Casimir inequalities for a spin-½ Heisenberg strip with two sites, one pentagon and one hexagon per cell

Each cell n ∈ ℤ has spins aₙ and bₙ of length ½ (ħ = 1), and

H = Σₙ [aₙ·aₙ₊₁ + aₙ·bₙ₊₁ + bₙ·aₙ₊₂].

Bound the ground-state energy per cell, e, in exact rationals by adding angular momenta.

Bounds and percentage ranges are rounded outwards (lower ends down, upper ends up), but a fraction's decimal after ≈ is rounded to the nearest. The gap and percentages come from the printed bounds.

Averaged over n, let x = ⟨aₙ·aₙ₊₁⟩ and y = ⟨aₙ·bₙ₊₁ + bₙ·aₙ₊₂⟩/2, so that e = x + 2y. A block here is two groups of spins, with one coupling inside each and one between them. The pairs in a group of total length A add up to [A(A + 1) − Σs(s + 1)]/2, and groups of lengths A ≥ B have a scalar product in [−B(A + 1), AB]. A block's lowest level, averaged over its images under the lattice's symmetries, is a linear inequality on the means, and a linear program combines these.

Single bonds give x ≥ −3/4 and y ≥ −3/4, so e ≥ −3/4 − 3/2 = −9/4 = −2.25.

Blocks of three spins:
- a₁·(a₂ + b₂) ≥ −½×(1 + 1), so x + y ≥ −1 (the last optimum had −3/2).
- b₂·(a₁ + a₄) ≥ −½×(1 + 1), so y ≥ −1/2 (was −3/4).
Then e = (x + y) + y ≥ −1 − 1/2 = −3/2 = −1.5. An optimal point is x = −1/2, y = −1/2.

Blocks of four spins:
- a₃·(b₁ + a₂ + b₄) ≥ −½×(3/2 + 1), so x + 2y ≥ −5/4 (was −3/2).
Then e = (x + 2y) ≥ −5/4 = −1.25. An optimal point is x = −5/12, y = −5/12. Such blocks of five or six gain nothing in x and y alone.

Bring in the uncoupled p = ⟨aₙ·bₙ + bₙ·aₙ₊₁⟩/2, q = ⟨aₙ·bₙ₊₂ + bₙ·aₙ₊₃⟩/2 and r = ⟨bₙ·bₙ₊₃⟩, which must cancel in the end:
- With b₁ + a₂ + b₄ of length ½ or 3/2, 3 a₃·(b₁ + a₂ + b₄) + b₁·a₂ + b₁·b₄ + a₂·b₄ is at least −9/4 − 3/4 = −3 or −15/4 + 3/4 = −3, so 3x + 6y + p + q + r ≥ −3.
- With a₁ + a₂ of length 0 or 1, −2 b₁·(a₁ + a₂) + a₁·a₂ is at least 0 − 3/4 = −3/4 or −1 + 1/4 = −3/4, so x − 4p ≥ −3/4.
- With b₁ + a₂ of length 0 or 1, −2 b₄·(b₁ + a₂) + b₁·a₂ is at least 0 − 3/4 = −3/4 or −1 + 1/4 = −3/4, so p − 2q − 2r ≥ −3/4.
Then e = (8/27)(3x + 6y + p + q + r) + (1/9)(x − 4p) + (2/9)y + (4/27)(p − 2q − 2r) ≥ −8/9 − 1/12 − 1/9 − 1/9 = −43/36 ≈ −1.1944. An optimal point is x = −7/36, y = −1/2, p = 5/36, q = 7/36, r = 1/4.

Bring in the uncoupled t = ⟨aₙ·aₙ₊₂⟩, which must cancel in the end:
- With b₁ + a₂ + a₄ + b₄ of length 0, 1 or 2, 4 a₃·(b₁ + a₂ + a₄ + b₄) + b₁·a₂ + b₁·a₄ + b₁·b₄ + a₂·a₄ + a₂·b₄ + a₄·b₄ is at least 0 − 3/2 = −3/2, −4 − 1/2 = −9/2 or −6 + 3/2 = −9/2, so 8x + 8y + 2p + 2q + r + t ≥ −9/2.
- With b₁ + a₃ of length 0 or 1, −2 a₁·(b₁ + a₃) + b₁·a₃ is at least 0 − 3/4 = −3/4 or −1 + 1/4 = −3/4, so y − 2p − 2t ≥ −3/4.
- (b₁ + a₃ + b₄)² ≥ 3/4 (spin ½ or more) puts its three pairs' sum at or above (3/4 − 3×3/4)/2, so 2y + r ≥ −3/4.
Then e = (2/17)(8x + 8y + 2p + 2q + r + t) + (1/17)(x − 4p) + (13/17)y + (1/17)(y − 2p − 2t) + (2/17)(2y + r) + (2/17)(p − 2q − 2r) ≥ −9/17 − 3/68 − 13/34 − 3/68 − 3/34 − 3/34 = −20/17 ≈ −1.1765. An optimal point is x = −3/17, y = −1/2, p = 39/272, q = 107/544, r = 1/4, t = −5/272.

All two-group blocks of up to six among seven consecutive spins (ordered a₁, b₁, a₂, …), with 9 unknowns, give e ≥ −333/284 ≈ −1.1725 from 7 inequalities, a separate certificate that is not printed. The uncoupled p, q, r and t were picked with hindsight, by trying subsets of the means in this program's certificate.

From above, take products of blocks in which two groups at full length are coupled to their least total spin. The projection theorem gives the moments, and a bond between blocks has their product. Periods of 1, 2, 3 and 4 cells were searched.
- Single spins, repeated every three cells: point a₁, b₁, b₃ up and a₂, b₂, a₃ down. Then x = (−2×1/4 + 1/4)/3 = −1/12 and y = −1/4, so e ≤ −7/12 ≈ −0.5833.
- Pairs, repeated every cell: couple a₁ with b₂ to a singlet, so that ⟨a₁·b₂⟩ = −3/4. Then x = 0 and y = (−3/4 + 0)/2 = −3/8, so e ≤ −3/4 = −0.75.
- Up to five spins: nothing lower was found.

Numerically, weighted clusters of 13 spins certify e ≥ −1.068 (0.8 s for the best cluster tried), and a matrix-product state of bond dimension 32 certifies e ≤ −0.990 (1 s). The gap between the rational bounds −333/284 (from all two-group blocks) and −3/4 is 0.423, about 43% of |e| ≈ 0.990. By the numerical bounds, the rational lower bound's own error is 24 to 44% of that gap.

The matrix-product state has x = −0.177, y = −0.406, p = 0.091, q = 0.108, r = 0.183 and t = −0.045 (uncertified). Its excess over −20/17, which includes its own error, is the sum of each inequality's slack times its multiplier:

inequality | slack | multiplier | product
8x + 8y + 2p + 2q + r + t ≥ −9/2 | 0.372 | 2/17 | 0.044
x − 4p ≥ −3/4 | 0.209 | 1/17 | 0.012
y ≥ −1/2 | 0.094 | 13/17 | 0.072
y − 2p − 2t ≥ −3/4 | 0.252 | 1/17 | 0.015
2y + r ≥ −3/4 | 0.121 | 2/17 | 0.014
p − 2q − 2r ≥ −3/4 | 0.259 | 2/17 | 0.030

These products, from the rounded means, add up to 0.187.

With coupling J on the y bonds, e = x + 2Jy. Keep to coupled pairs. Other blocks then matter too:
- a₂·(a₁ + a₃) ≥ −½×(1 + 1), so x ≥ −1/2.
- a₂·(a₁ + a₃ + b₃) ≥ −½×(3/2 + 1), so 2x + y ≥ −5/4.
- a₃·(b₁ + a₂ + a₄ + b₄) ≥ −½×(2 + 1), so x + y ≥ −3/4.

J | optimal x, y | e ≥
0 to 1/2 | −1/2, −1/4 | −1/2 − (1/2)J
1/2 to 4 | −1/4, −1/2 | −1/4 − J